Density-matrix conditions for a seven-site cluster with 10 bonds in the Hubbard model

The seven sites have one orbital each, and the 10 bonds are 1–2–3–4, 6–7, 1–3, 1–4, 1–6, 2–4, 2–5 and 3–5. The Hamiltonian is H = −t Σ hᵢⱼ + U Σ nᵢ↑nᵢ↓, where hᵢⱼ = Σσ (c†ᵢσ cⱼσ + h.c.) hops along a bond. Here t = 1 and U = 12, so energies are in units of t.

We bound E₀, the lowest energy of this finite lattice model with eight electrons and any spin, by minimizing ⟨H⟩ under conditions that every two-electron density matrix obeys. The dual solutions are verified in interval arithmetic.

Bounds are rounded outwards (lower ones down, upper ones up). Gaps, gains and their percentages come from the printed numbers.

The one-electron levels are −3.390, −1.215, −0.303, 0.592, 1, 1.444 and 1.872, so eight free electrons close a shell below a gap of 0.408. The best determinant found, with Sᶻ = 2, gives E₀ ≤ 8.342 and a Lanczos vector of spin 1 over 1225 determinants gives E₀ ≤ 7.976, a correlation energy of 0.366.

Averaged over spin rotations and the symmetry (2↔3), the one- and two-electron density matrices have 437 distinct entries, which fix ⟨H⟩ and are tied by ⟨Σnᵢ⟩ = 8 and ⟨c†c(Σnᵢ − 8)⟩ = 0. Condition D asks for ⟨A†A⟩ ≥ 0 for every combination A of products cc, which gives blocks of 28 singlet and 21 triplet pairs. Alone, it lets all 28 electron pairs take the ground state of two electrons with the one-body terms divided by 7. That energy is at least −0.7521 for a singlet and −0.6579 for a triplet, so E₀ ≥ 28×(−0.7521) = −21.0588. This puts 6.73 electrons in one orbital.

Q does the same for c†c†, and G for c†c less a constant, with 49 charge and 49 spin operators. T1 and T2 ask for ⟨A†A + AA†⟩ ≥ 0 with A made of ccc or of c†cc, in which three-electron terms cancel; T2 has 343 spin-½ and 147 spin-3/2 operators. Symmetry splits the blocks further.

conditions | largest block | seconds | E₀ ≥ | gap/correlation energy
DQ | 22 | 0.1 | 6.027 | 533%
DG | 37 | 0.3 | 4.628 | 915%
DQG | 37 | 0.3 | 7.180 | 217%
DQG + T1 | 76 | 0.6 | 7.579 | 108%
DQG + T2 terms within a bond | 45 | 0.4 | 7.458 | 142%
DQG + T2 terms on any two sites | 99 | 0.6 | 7.612 | 99%
DQG + T1 + T2 | 234 | 5.2 | 7.841 | 37%

The optima found violate the missing conditions by these lowest eigenvalues, for A with a unit vector of coefficients over distinct products of spin orbitals.

optimum | Q (singlet, triplet) | G (charge, spin) | T1 (spin ½, 3/2) | T2 (spin ½, 3/2)
D | −2.6, −2.6 | −4.8, −20 | −2.8, −2.8 | −20, −20
DQ | imposed | −0.54, −0.51 | −0.21, −0.14 | −0.61, −0.63
DG | −0.18, −0.059 | imposed | −0.16, −0.040 | −0.26, −0.15
DQG | imposed | imposed | −0.081, −0.026 | −0.12, −0.072
DQG + T1 | imposed | imposed | imposed | −0.047, −0.054

A most violated T2 operator at the DQG optimum has 9%, 48% and 43% of its weight on one, two and three sites. Of the 0.661 that T1 and T2 gain together, T1 alone brings 60% and T2 within bonds 42%. Taking one block out of DQG lowers its unrounded bound by 2.503 for Q's singlets, 0.224 for G's spin block, 0.158 for D's singlets, 0.030 for G's charge block and 0.020 for Q's triplets, and by under 0.001 for D's triplets. Some of the uncertified optimal moments compare with the symmetry-averaged trial state's as follows.

moment | DQ | DQG | all five | trial state
⟨n₁⟩ | 1.160 | 1.180 | 1.210 | 1.229
⟨n₂⟩ | 1.132 | 1.159 | 1.188 | 1.204
⟨n₄⟩ | 1.154 | 1.141 | 1.186 | 1.212
⟨n₅⟩ | 1.147 | 1.129 | 1.108 | 1.084
⟨n₆⟩ | 1.148 | 1.140 | 1.086 | 1.053
⟨n₁↑n₁↓⟩ | 0.165 | 0.188 | 0.223 | 0.240
⟨n₂↑n₂↓⟩ | 0.137 | 0.165 | 0.198 | 0.213
⟨n₄↑n₄↓⟩ | 0.157 | 0.144 | 0.189 | 0.213
⟨n₅↑n₅↓⟩ | 0.151 | 0.133 | 0.116 | 0.092
⟨n₆↑n₆↓⟩ | 0.154 | 0.149 | 0.101 | 0.069
⟨h₁₂⟩ | 0.421 | 0.443 | 0.497 | 0.501
⟨h₁₄⟩ | 0.572 | 0.452 | 0.469 | 0.482
⟨h₁₆⟩ | 0.900 | 0.721 | 0.613 | 0.518
⟨h₂₃⟩ | 0.264 | 0.363 | 0.377 | 0.408
⟨h₂₄⟩ | 0.543 | 0.474 | 0.456 | 0.455
⟨S₁·S₂⟩ | −0.075 | −0.043 | 0.007 | 0.060
⟨S₁·S₄⟩ | −0.133 | 0.022 | 0.055 | 0.093
⟨S₁·S₆⟩ | −0.546 | −0.297 | −0.258 | −0.220
⟨S₂·S₃⟩ | 0.154 | 0.097 | 0.138 | 0.140
natural occupation 3 | 1.748 | 1.478 | 1.391 | 1.337
natural occupation 4 | 1.119 | 1.085 | 1.032 | 1.012
natural occupation 5 | 1.000 | 0.977 | 1.000 | 1.000
natural occupation 6 | 0.269 | 0.567 | 0.653 | 0.686

As the electron number N varies, the first three rungs give these lower bounds.

N | best determinant | trial spin | E₀ ≤ | DQ | DG | DQG | last gap/correlation energy
4 | −5.159 | 0 | −6.610 | −7.829 | −6.956 | −6.926 | 22%
5 | −4.323 | 1/2 | −5.891 | −7.758 | −6.625 | −6.522 | 40%
6 | −2.827 | 0 | −4.118 | −6.726 | −5.277 | −5.171 | 82%
7 | −1.309 | 1/2 | −1.713 | −3.636 | −2.258 | −2.172 | 114%
8 | 8.342 | 1 | 7.976 | 6.027 | 4.628 | 7.180 | 217%
9 | 19.396 | 1/2 | 19.140 | 17.836 | 13.409 | 18.596 | 213%
10 | 31.092 | 1 | 30.971 | 30.336 | 23.980 | 30.798 | 143%